Ising model on the hcp lattice, with J₁, J₁′, J₂ and J₄

The infinite hcp lattice consists of the integer points (x, y, z) with x − y ≡ 0 mod 3 for even z and x − y ≡ 1 mod 3 for odd z, with metric R² = x² + xy + y² + 2z². Each site has a spin σ = ±1, and H = Σ J σᵢσⱼ, counting each pair once, with couplings labelled by symmetry class.

class | R² | example | pairs per site
1 | 3 | (0,0,0) to (1,1,0), Δz = 0 | 3
1′ | 3 | (0,0,0) to (1,0,1), Δz = ±1 | 3
2 | 6 | (0,0,0) to (0,2,1) | 3
4 | 9 | (0,0,0) to (2,1,1), Δz = ±1 | 6

Bound the ground-state energy per site, E₀, for (J₁, J₁′, J₂, J₄) = (3, −2, 1, 1), (5, 1, −1, −1), (12, −10, −4, −1), (−4, 3, 3, −3), (3, −3, −1, 1), (8, 8, 3, −2), (4, 2, 1, 1) and (6, −5, −3, 5).

With spatial averages C = ⟨σᵢσⱼ⟩, the energy per site is E = 3J₁C₁ + 3J₁′C₁′ + 3J₂C₂ + 6J₄C₄. An inequality that holds in every state of a small cluster can be averaged over all the cluster's symmetry images. That makes it a linear constraint on these moments in any configuration, periodic or not. Below, a, b, c, … are the values on a cluster's sites, in order, and brackets give the classes of their pairs. Each step adds a constraint that the last optimum violates, and minimizes E again. The steps were picked from a wider search, with the final certificate known.

For (3, −2, 1, 1), E = 9C₁ − 6C₁′ + 3C₂ + 6C₄. Term by term, E ≥ −24 at the moments (C₁, C₁′, C₂, C₄) = (−1, 1, −1, −1).
On the equilateral triangle a (0,0,0), b (1,1,0), c (1,0,1) [ab in class 1; ac, bc in 1′], ⟨(a+b−c)²⟩ = 3 + 2C₁ − 4C₁′ ≥ 1, as the sum is odd, so L₁ = 1 + C₁ − 2C₁′ ≥ 0. It was −2 at the last optimum; now linear programming gives E ≥ −18 at (−1, 0, −1, −1).
On the triangle a (0,0,0), b (−1,2,0), c (2,1,1) [ab in 1; ac, bc in 4], (a+b+c)² ≥ 1 gives L₂ = 1 + C₁ + 2C₄ ≥ 0. It was −2; now E ≥ −12 at (−1, 0, −1, 0).
On (0,0,0), (2,1,1), (0,2,1) [bc in 1; ac in 2; ab in 4], (a+b+c)² ≥ 1 gives L₃ = 1 + C₁ + C₂ + C₄ ≥ 0. It was −1; now E ≥ −9 at (−1, 0, 0, 0).
On (0,0,0), (1,1,0), (−1,2,0) [all pairs in class 1], (a+b+c)² ≥ 1 gives L₄ = 1 + 3C₁ ≥ 0. It was −2; now E ≥ −8 at (−1/3, 1/3, −1/3, −1/3).
The certificate is E + 8 = 3L₁ + (3/2)L₂ + 3L₃ + (1/2)L₄, in which no term is negative. From above, a search of periodic cells suggests σ = −1 only where y ≡ 0, 1 mod 4 (8-site cell). Per cell 16 of 24, 8 of 24, 16 of 24 and 32 of 48 pairs are antiparallel, which matches the optimum, so E₀ = −8.
Relative to the ordering energy (a uniformly random configuration’s energy minus this one’s), 8, the gap went 200%, 125%, 50%, 13%, 0, and dropping one constraint reopens it to 50% (L₁), 25% (L₂), 25% (L₃) or 13% (L₄). For general couplings the multipliers are −3J₁′/2 on L₁, (6J₄ − 3J₂)/2 on L₂, 3J₂ on L₃ and (2J₁ + J₁′ − J₂ − 2J₄)/2 on L₄. Varying J₁′ alone, the proof holds for −3 ≤ J₁′ ≤ 0.

For (5, 1, −1, −1), E = 15C₁ + 3C₁′ − 3C₂ − 6C₄. With L₁ to L₄, E ≥ −17 at (−1/3, −1, 1, 1).
On the sites of L₃, (b+c−a)² ≥ 1 gives L₅ = 1 + C₁ − C₂ − C₄ ≥ 0. It was −4/3; now E ≥ −13 at (−1/3, −1, −1/3, 1).
On the sites of L₂, (a+b−c)² ≥ 1 gives L₆ = 1 + C₁ − 2C₄ ≥ 0. It was −4/3; now E ≥ −11 at (−1/3, −1, 1/3, 1/3).
On the sites of L₁, (a+b+c)² ≥ 1 gives L₇ = 1 + C₁ + 2C₁′ ≥ 0. It was −4/3; now E ≥ −9 at (−1/3, −1/3, 1/3, 1/3).
The certificate is E + 9 = 3L₄ + 3L₅ + (3/2)L₆ + (3/2)L₇. Take σ = −1 only where y + 2z ≡ 0, 1 mod 4 (8-site cell). Per cell 16 of 24, 16 of 24, 8 of 24 and 16 of 48 pairs are antiparallel, which matches the optimum, so E₀ = −9.
Relative to the ordering energy, 9, the gap went 89%, 44%, 22%, 0, and dropping one constraint reopens it to 67% (L₄), 22% (L₅), 22% (L₆) or 22% (L₇). The simpler choice of σ = −1 only where x + y ≡ 0 mod 2 (4-site cell, B19 order) has moments (−1/3, −1/3, 1, −1/3), so the certificate's nonzero term is L₆ = 4/3, and it lies (3/2)·(4/3) = 2 above the lower bound.

For (12, −10, −4, −1), E = 36C₁ − 30C₁′ − 12C₂ − 6C₄. With L₁ to L₇, E ≥ −32 at (−1/3, 1/3, 1, −1/3).
On (0,0,0), (1,1,0), (0,2,1) [ab in 1; bc in 1′; ac in 2], (a+b−c)² ≥ 1 gives L₈ = 1 + C₁ − C₁′ − C₂ ≥ 0. It was −2/3; now E ≥ −28 at (−1/3, 1/3, 1/3, 1/3).
On a (0,0,0), b (1,1,0), c (−1,2,0), d (1,0,1), e (0,2,1) [ab, ac, bc, de in 1; ad, bd, be, ce in 1′; ae, cd in 2], ⟨(a+b+c−d−e)²⟩ = 5 + 8C₁ − 8C₁′ − 4C₂ ≥ 1, so L₉ = 1 + 2C₁ − 2C₁′ − C₂ ≥ 0. It was −2/3; now E ≥ −20 at (−1/3, 1/3, −1/3, 1/3).
On a (0,0,0), b (1,1,0), c (1,0,1), d (2,1,1), e (0,2,1) [ab, cd, ce, de in 1; ac, bc, bd, be in 1′; ae in 2; ad in 4], ⟨(c+d+e−a−b)²⟩ = 5 + 8C₁ − 8C₁′ − 2C₂ − 2C₄ ≥ 1, so L₁₀ = 2 + 4C₁ − 4C₁′ − C₂ − C₄ ≥ 0. It was −2/3; now E ≥ −18 at (−1/3, 0, 1/3, 1/3).
On a (2,−1,0), b (0,0,0), c (1,1,0), d (2,1,1), e (0,2,1) [ab, ac, bc, de in 1; cd, ce in 1′; ad, be in 2; ae, bd in 4], ⟨(a+b+c−d−e)²⟩ = 5 + 8C₁ − 4C₁′ − 4C₂ − 4C₄ ≥ 1, so L₁₁ = 1 + 2C₁ − C₁′ − C₂ − C₄ ≥ 0. It was −1/3; now E ≥ −52/3 at (−1/3, 1/9, 1/9, 1/9).
The certificate is E + 52/3 = (4/3)L₄ + 6L₉ + 4L₁₀ + 2L₁₁. Take σ = +1 only where y ≡ 0 mod 3 (6-site cell). Per cell 12 of 18, 8 of 18, 8 of 18 and 16 of 36 pairs are antiparallel, which matches the optimum, so E₀ = −52/3.
Relative to the ordering energy, 52/3, the gap went 85%, 62%, 15%, 3.8%, 0, and dropping one constraint reopens it to 8.8% (L₄), 15% (L₉), 15% (L₁₀) or 3.8% (L₁₁). As C₁′ = 1/9 + (2/9)L₄ − (1/3)L₁₀ + (1/3)L₁₁, any configuration within ε of E₀ has 1/9 − (1/12)ε ≤ C₁′ ≤ 1/9 + (1/6)ε.

For (−4, 3, 3, −3), E = −12C₁ + 9C₁′ + 9C₂ − 18C₄. With L₁ to L₁₁, E ≥ −48 at (1, −1, −1, 1).
On the sites of L₃, (a−b+c)² ≥ 1 gives L₁₂ = 1 − C₁ + C₂ − C₄ ≥ 0. It was −2; now E ≥ −30 at (1, −1, 1, 1).
On (0,0,0), (1,1,0), (0,−1,1) [ab in 1; ac in 1′; bc in 4], (a−b+c)² ≥ 1 gives L₁₃ = 1 − C₁ + C₁′ − C₄ ≥ 0. It was −2; now E ≥ −18 at (0, −1/2, −1/2, 1/2).
On a (0,0,0), b (−1,2,0), c (1,0,1), d (2,1,1), e (0,2,1) [ab, cd, ce, de in 1; ac, be in 1′; ae, bc in 2; ad, bd in 4], ⟨(a+b+c−d+e)²⟩ = 5 + 4C₁′ + 4C₂ − 4C₄ ≥ 1, so L₁₄ = 1 + C₁′ + C₂ − C₄ ≥ 0. It was −1/2; now E ≥ −84/5 at (1/5, −1/5, −1/5, 3/5).
On a (0,0,0), b (3,0,0), c (2,2,0), d (3,−1,1), e (1,0,1), f (0,2,1), add these lines, whose means follow the arrows:
  de − 2(bc + ef) → −3C₁
  ae + bd → 2C₁′
  2(be + cf) − af → 3C₂
  −ad − 2(bf + cd + ce) → −7C₄
  ab − df → 0, in a further class 4′, with R² = 9
Over 2⁶ states the least sum is −5, so L₁₅ = 5 − 3C₁ + 2C₁′ + 3C₂ − 7C₄ ≥ 0. It was −4/5; now E ≥ −16 at (1/3, −1/3, −1/3, 1/3).
The certificate is E + 16 = 4L₁₂ + 5L₁₃ + 2L₁₄ + L₁₅. Take σ = −1 only where x − y ≡ 0, 1 mod 4 (8-site cell). Per cell 8 of 24, 16 of 24, 16 of 24 and 16 of 48 pairs are antiparallel, which matches the optimum, so E₀ = −16.
Relative to the ordering energy, 16, the gap went 200%, 88%, 13%, 5.0%, 0, and dropping one constraint reopens it to 20% (L₁₂), 31% (L₁₃), 5.0% (L₁₄) or 5.0% (L₁₅). For general couplings the multipliers are (5J₂ + 8J₄ − 5J₁ − J₁′)/2 on L₁₂, 2J₁′ + 2J₄ − 2J₁ − J₂ on L₁₃, J₁ + 2J₁′ + 2J₂ + 2J₄ on L₁₄ and (J₁ − J₁′ − J₂ − 4J₄)/2 on L₁₅. Varying J₁′ alone, the proof holds for 2 ≤ J₁′ ≤ 5. Below 2 the structure is beaten by σ = +1 everywhere, with moments (1, 1, 1, 1). Above 5 it is beaten by σ = −1 only where z ≡ 1 mod 2 (2-site cell), with moments (1, −1, −1, −1).

For (3, −3, −1, 1), E = 9C₁ − 9C₁′ − 3C₂ + 6C₄. With L₁ to L₁₅, E ≥ −9 at (1, 1, 1, −1).
On the sites of L₁₄, ⟨(a+b−c+d−e)²⟩ = 5 − 4C₁′ − 4C₂ + 4C₄ ≥ 1, so L₁₆ = 1 − C₁′ − C₂ + C₄ ≥ 0. It was −2; now E ≥ −15/2 at (0, 1/2, 0, −1/2).
On a (0,0,0), b (0,3,0), c (1,0,1), d (−1,1,1), e (0,2,1) [cd, ce, de in 1; ac, ad, be in 1′; ae in 2; bc, bd in 4; ab in 4′], ⟨(b+c+d−a−e)²⟩ = 5 − 2C₁ − 6C₁′ + 2C₂ + 4C₄ − 2C₄′ ≥ 1, so 2 − C₁ − 3C₁′ + C₂ + 2C₄ − C₄′ ≥ 0. On a (2,−1,0), b (0,0,0), c (3,0,0), d (1,0,1), e (0,2,1) [ab, ac, de in 1; ad, bd in 1′; be, cd in 2; ae, ce in 4; bc in 4′], ⟨(a+b+c−d+e)²⟩ = 5 + 2C₁ − 4C₁′ + 4C₄ + 2C₄′ ≥ 1, so 2 + C₁ − 2C₁′ + 2C₄ + C₄′ ≥ 0. Adding these two cancels C₄′ and leaves L₁₇ = 4 − 5C₁′ + C₂ + 4C₄ ≥ 0. It was −1/2; now E ≥ −51/7 at (−1/7, 3/7, −1/7, −3/7).
The certificate is E + 51/7 = (15/7)L₂ + (24/7)L₉ + (3/7)L₁₇. Take σ = +1 only where 2x − 4y + 7z ≡ 0, 1, 2, 3, 6, 11 mod 14 (14-site cell). Per cell 24 of 42, 12 of 42, 24 of 42 and 60 of 84 pairs are antiparallel, which matches the optimum, so E₀ = −51/7.
Relative to the ordering energy, 51/7, the gap went 24%, 2.9%, 0, and dropping one constraint reopens it to 24% (L₂), 12% (L₉) or 2.9% (L₁₇). For general couplings the multipliers are 3J₁ + 6J₂ − 3J₄ on L₁, (12J₁ + 6J₁′ + 12J₂ + 9J₄)/7 on L₂, (6J₄ − 6J₁ − 3J₁′ − 27J₂)/7 on L₉ and (6J₄ − 6J₁ − 3J₁′ − 6J₂)/7 on L₁₇. Varying J₄ alone, the proof holds for 1/2 ≤ J₄ ≤ 1. Below 1/2 the structure is beaten by σ = −1 only where y ≡ 0, 1 mod 4 (8-site cell), with moments (−1/3, 1/3, −1/3, −1/3).

For (8, 8, 3, −2), E = 24C₁ + 24C₁′ + 9C₂ − 12C₄. With L₁ to L₁₇, E ≥ −23 at (−1/3, −1/3, −1/3, 1/3).
On the sites of L₉, ⟨(a+b+c+d+e)²⟩ = 5 + 8C₁ + 8C₁′ + 4C₂ ≥ 1, so L₁₈ = 1 + 2C₁ + 2C₁′ + C₂ ≥ 0. It was −2/3; now E ≥ −18 at (0, −1/2, 0, 1/2).
On a (0,0,0), b (0,3,0), c (1,0,1), d (−1,1,1), e (0,2,1) [cd, ce, de in 1; ac, ad, be in 1′; ae in 2; bc, bd in 4; ab in 4′], ⟨(a−b+c+d−e)²⟩ = 5 − 2C₁ + 6C₁′ − 2C₂ − 4C₄ − 2C₄′ ≥ 1, so 2 − C₁ + 3C₁′ − C₂ − 2C₄ − C₄′ ≥ 0. On a (2,−1,0), b (0,0,0), c (3,0,0), d (1,0,1), e (0,2,1) [ab, ac, de in 1; ad, bd in 1′; be, cd in 2; ae, ce in 4; bc in 4′], ⟨(a+b+c+d−e)²⟩ = 5 + 2C₁ + 4C₁′ − 4C₄ + 2C₄′ ≥ 1, so 2 + C₁ + 2C₁′ − 2C₄ + C₄′ ≥ 0. Adding these two cancels C₄′ and leaves L₁₉ = 4 + 5C₁′ − C₂ − 4C₄ ≥ 0. It was −1/2; now E ≥ −123/7 at (−1/7, −3/7, 1/7, 3/7).
The certificate is E + 123/7 = (30/7)L₆ + (69/7)L₁₈ + (6/7)L₁₉. Take σ = −1 only where 2x − 4y + 7z ≡ 0, 1, 3, 7, 8, 10, 13 mod 14 (14-site cell). Per cell 24 of 42, 30 of 42, 18 of 42 and 24 of 84 pairs are antiparallel, which matches the optimum, so E₀ = −123/7.
Relative to the ordering energy, 123/7, the gap went 31%, 2.4%, 0, and dropping one constraint reopens it to 18% (L₆), 31% (L₁₈) or 2.4% (L₁₉). The simpler choice of σ = −1 only where y + 2z ≡ 0, 1 mod 4 (8-site cell) has moments (−1/3, −1/3, 1/3, 1/3), so the certificate's nonzero term is L₁₉ = 2/3, and it lies (6/7)·(2/3) = 4/7 above the lower bound.

For (4, 2, 1, 1), E = 12C₁ + 6C₁′ + 3C₂ + 6C₄. With L₁ to L₁₉, E ≥ −7 at (−1/3, −1/3, 1/3, −1/3).
On a (0,0,0), b (1,1,0), c (−1,2,0), d (0,−1,1), e (1,0,1) [ab, ac, bc, de in 1; ad, ae, be in 1′; ce in 2; bd, cd in 4], ⟨(a+b+c+d+e)²⟩ = 5 + 8C₁ + 6C₁′ + 2C₂ + 4C₄ ≥ 1, so L₂₀ = 2 + 4C₁ + 3C₁′ + C₂ + 2C₄ ≥ 0. It was −2/3; now E ≥ −19/3 at (−1/3, 1/9, −1/3, −1/3).
On the sites of L₁₁, ⟨(a+b+c+d+e)²⟩ = 5 + 8C₁ + 4C₁′ + 4C₂ + 4C₄ ≥ 1, so L₂₁ = 1 + 2C₁ + C₁′ + C₂ + C₄ ≥ 0. It was −2/9; now E ≥ −6 at (−1/3, 0, 0, −1/3).
On a (2,−1,0), b (0,0,0), c (1,1,0), d (2,2,0), e (0,3,0), f (1,0,1), g (−1,1,1), k (2,1,1), l (0,2,1), add:
  4(fg + fl + gl) + 3ab + 2(ac + bc + fk + kl) + de → 24C₁
  3af + 2(bg + cf + ck + cl + el) + bf → 14C₁′
  2(ak + bl + cg) → 6C₂
  4(ag + al) + 3ef + 2(bk + eg) + df → 16C₄
  2gk − (ad + be) → 0, in class 4′
  ae − bd → 0, in a further class 6, with R² = 12
Over 2⁹ states the least sum is −12, so L₂₂ = 6 + 12C₁ + 7C₁′ + 3C₂ + 8C₄ ≥ 0. It was −2/3; now E ≥ −17/3 at (−1/3, −1/9, −1/9, −1/9).
The certificate is E + 17/3 = (2/3)L₄ + (1/2)L₂₀ + L₂₁ + (1/2)L₂₂. Take σ = −1 only where 2x + 3z ≡ 0, 1, 2 mod 6 (6-site cell). Per cell 12 of 18, 10 of 18, 10 of 18 and 20 of 36 pairs are antiparallel, which matches the optimum, so E₀ = −17/3.
Relative to the ordering energy, 17/3, the gap went 24%, 12%, 5.9%, 0, and dropping one constraint reopens it to 5.9% (L₄), 2.8% (L₂₁) or 5.9% (L₂₂). Dropping just L₂₀ costs nothing. As C₂ = −1/9 − (2/9)L₄ − (1/6)L₂₀ + (5/3)L₂₁ − (1/6)L₂₂, any configuration within ε of E₀ has −1/9 − (1/3)ε ≤ C₂ ≤ −1/9 + (5/3)ε.

For (6, −5, −3, 5), E = 18C₁ − 15C₁′ − 9C₂ + 30C₄. With L₁ to L₂₂, E ≥ −156/7 at (−1/35, 3/7, 3/35, −17/35).
On a cluster of 13 sites, optimized weights (not listed), checked on all 2¹³ states, give L₂₃ = 40 + 30C₁ − 45C₁′ − 27C₂ + 42C₄ ≥ 0. It was −20/7; now E ≥ −64/3 at (−7/45, 1/9, 7/15, −19/45).
The certificate is E + 64/3 = 8L₂ + (1/3)L₂₃. Take σ = −1 only where 4x − y ≡ 0, 1, 4, 6, 9, 10 mod 18 (12-site cell). Per cell 20 of 36, 12 of 36, 16 of 36 and 52 of 72 pairs are antiparallel, and the moments are (−1/9, 1/3, 1/9, −4/9), so E₀ = −64/3.
Relative to the ordering energy, 64/3, the gap went 4.5%, 0, and dropping one constraint reopens it to 29% (L₂) or 4.5% (L₂₃). The simpler choice of σ = −1 only where x + y ≡ 0 mod 2 (4-site cell, B19 order) has moments (−1/3, −1/3, 1, −1/3), so the certificate's nonzero term is L₂₃ = 4, and it lies (1/3)·4 = 4/3 above the lower bound.

The searches whose results were kept took 2 s.